Adding strictly correlated electrons to 7 sites of a square lattice

A finite lattice model has any number of electrons, at most two per site. The sites are A (0,0), B (1,0), C (0,1), D (5,0), E (4,1), F (5,1), G (5,2):

  A B       D
  C       E F
            G

The screened pair energy 200 exp(−r/2)/r is rounded to w = 121, 70, 37, 13, 7, 6, 5, 3, 3, 3 at squared distances r² = 1, 2, 4, 10, 16, 17, 20, 25, 26, 29. A pair on one site has w = 180. For 0 ≤ x ≤ 1 the mean occupations are ρ = A x, B 1.1, C 0.1 + x, D 1, E 1.4, F 1.1, G 0.9. A plan is a mixture of configurations (lists of occupied sites) with these means, and V(x) is the least mean repulsion of any plan.

The pair energies are
    A   B   C   D   E   F   G
A 180 121 121   3   6   3   3
B     180  70   7  13   6   5
C         180   3   7   3   3
D             180  70 121  37
E                 180 121  70
F                     180 121
G                         180

Lower bounds. For a potential u on the sites, let c be the least of repulsion minus summed u over the 2187 configurations. Averaging over a plan gives V(x) ≥ c + Σ u_i ρ_i(x), a line of slope u_A + u_C. Each u below is optimal at the stated x, and a configuration that attains c is in brackets.
1. At x = 0, u = (136, 211, 86, 338, 454, 498, 303) has c = 902 − 2135 = −1233 (ABDEFF) and Σuρ = 2034.8 + 222x, so V ≥ 801.8 + 222x.
2. At x = 1, u = (429, 402, 387, 344, 467, 504, 309) has c = 1316 − 3244 = −1928 (ABBCDEFG) and Σuρ = 2311.2 + 816x, so V ≥ 383.2 + 816x.
3. Lines 1 and 2 cross at x ≈ 0.70, where u = (263, 287, 214, 344, 467, 504, 309) has c = 1381 − 2855 = −1474 (ABCDEEFG) and Σuρ = 2167.4 + 477x, so V ≥ 693.4 + 477x.
4. Lines 1 and 3 cross at x ≈ 0.43, where u = (206, 281, 156, 341, 460, 501, 306) has c = 1167 − 2555 = −1388 (ABDEEFG) and Σuρ = 2136.2 + 362x, so V ≥ 748.2 + 362x.
5. Lines 2 and 3 cross at x ≈ 0.92, where u = (378, 402, 336, 344, 467, 504, 309) has c = 1316 − 3142 = −1826 (ABBCDEFG) and Σuρ = 2306.1 + 714x, so V ≥ 480.1 + 714x.
6. Lines 1 and 4 cross at x ≈ 0.38, where u = (142, 217, 92, 341, 460, 501, 306) has c = 1167 − 2427 = −1260 (ABDEEFG) and Σuρ = 2059.4 + 234x, so V ≥ 799.4 + 234x.
7. Lines 3 and 4 cross at x ≈ 0.48, where u = (257, 281, 207, 341, 460, 501, 306) has c = 1109 − 2548 = −1439 (ABCDEFF) and Σuρ = 2141.3 + 464x, so V ≥ 702.3 + 464x.
8. Lines 3 and 7 cross at x ≈ 0.68, where u = (257, 281, 208, 341, 461, 501, 306) has c = 1109 − 2550 = −1441 (ABCDEFF) and Σuρ = 2142.8 + 465x, so V ≥ 701.8 + 465x.

Upper bounds. At both ends, and wherever the highest line changes, a plan attains it:
x = 0: 0.4 BDEEFG + 0.4 BDEFG + 0.1 BBDEFG + 0.1 BCDEFF costs 0.4·1025 + 0.4·571 + 0.1·782 + 0.1·852 = 801.8.
Lines 1 and 6, x = 2.4/12 = 0.2: 0.4 BDEEFG + 0.2 ABDEFG + 0.2 BCDEFG + 0.1 BBDEFG + 0.1 BCDEFF costs 0.4·1025 + 0.2·707 + 0.2·657 + 0.1·782 + 0.1·852 = 846.2.
Lines 6 and 4, x = 51.2/128 = 0.4: 0.4 ABDEEFG + 0.4 BCDEFG + 0.1 BBDEFG + 0.1 BCDEFF costs 0.4·1167 + 0.4·657 + 0.1·782 + 0.1·852 = 893.
Lines 4 and 7, x = 45.9/102 = 0.45: 0.4 ABDEEFG + 0.35 BCDEFG + 0.1 BBCDEFG + 0.1 BCDEFF + 0.05 ABDEFG costs 0.4·1167 + 0.35·657 + 0.1·938 + 0.1·852 + 0.05·707 = 911.1.
Lines 7 and 8, x = 0.5: 0.4 ABDEEFG + 0.3 BCDEFG + 0.1 ABCDEFG + 0.1 BBCDEFG + 0.1 BCDEFF costs 0.4·1167 + 0.3·657 + 0.1·914 + 0.1·938 + 0.1·852 = 934.3.
Lines 8 and 3, x = 8.4/12 = 0.7: 0.4 ABCDEFG + 0.2 ABDEEFG + 0.2 BCDEEFG + 0.1 ABCDEFF + 0.1 BBCDEFG costs 0.4·914 + 0.2·1167 + 0.2·1118 + 0.1·1109 + 0.1·938 = 1027.3.
Lines 3 and 5, x = 213.3/237 = 0.9: 0.4 ABCDEEFG + 0.4 ABCDEFG + 0.1 ABCDEFF + 0.1 BBCDEFG costs 0.4·1381 + 0.4·914 + 0.1·1109 + 0.1·938 = 1122.7.
Lines 5 and 2, x = 96.9/102 = 0.95: 0.4 ABCDEEFG + 0.4 ABCDEFG + 0.1 ABCDEFF + 0.05 ABBCDEFG + 0.05 BBCCDEFG costs 0.4·1381 + 0.4·914 + 0.1·1109 + 0.05·1316 + 0.05·1274 = 1158.4.
x = 1: 0.4 ABCDEEFG + 0.3 ABCDEFG + 0.1 ABBCDEFG + 0.1 ABCCDEFG + 0.1 ABCDEFF costs 0.4·1381 + 0.3·914 + 0.1·1316 + 0.1·1301 + 0.1·1109 = 1199.2.
Mixing neighbouring plans attains it in between, so V is exact throughout. Its greatest sag below its end-to-end chord is 69.53, and relative to that the largest gap was 103% with 2 lines, 8.5% with 3, 5.1% with 4, 3.9% with 5 or 6 and 0.27% with 7.

At a kink two potentials are optimal, so their difference stops a combination of counts n from fluctuating:
x | slope | in every optimal plan
0.2 | 222 → 234 | 2n(ABCE) + n(DFG) = 9
0.4 | 234 → 362 | n(ABC) = 2
0.45 | 362 → 464 | n(AC) = 1
0.5 | 464 → 465 | n(CE) = 2
0.7 | 465 → 477 | 2n(ABCE) + n(DFG) = 11
0.9 | 477 → 714 | 122n(C) + 115n(AB) = 352
0.95 | 714 → 816 | n(AC) = 2
For any bias b between 477 and 714, V(x) − bx is least at x = 0.9. Of the slope's overall rise of 594, the kinks where the total number is sharp carry 12 at x = 0.2 (six electrons) and 12 at x = 0.7 (seven electrons).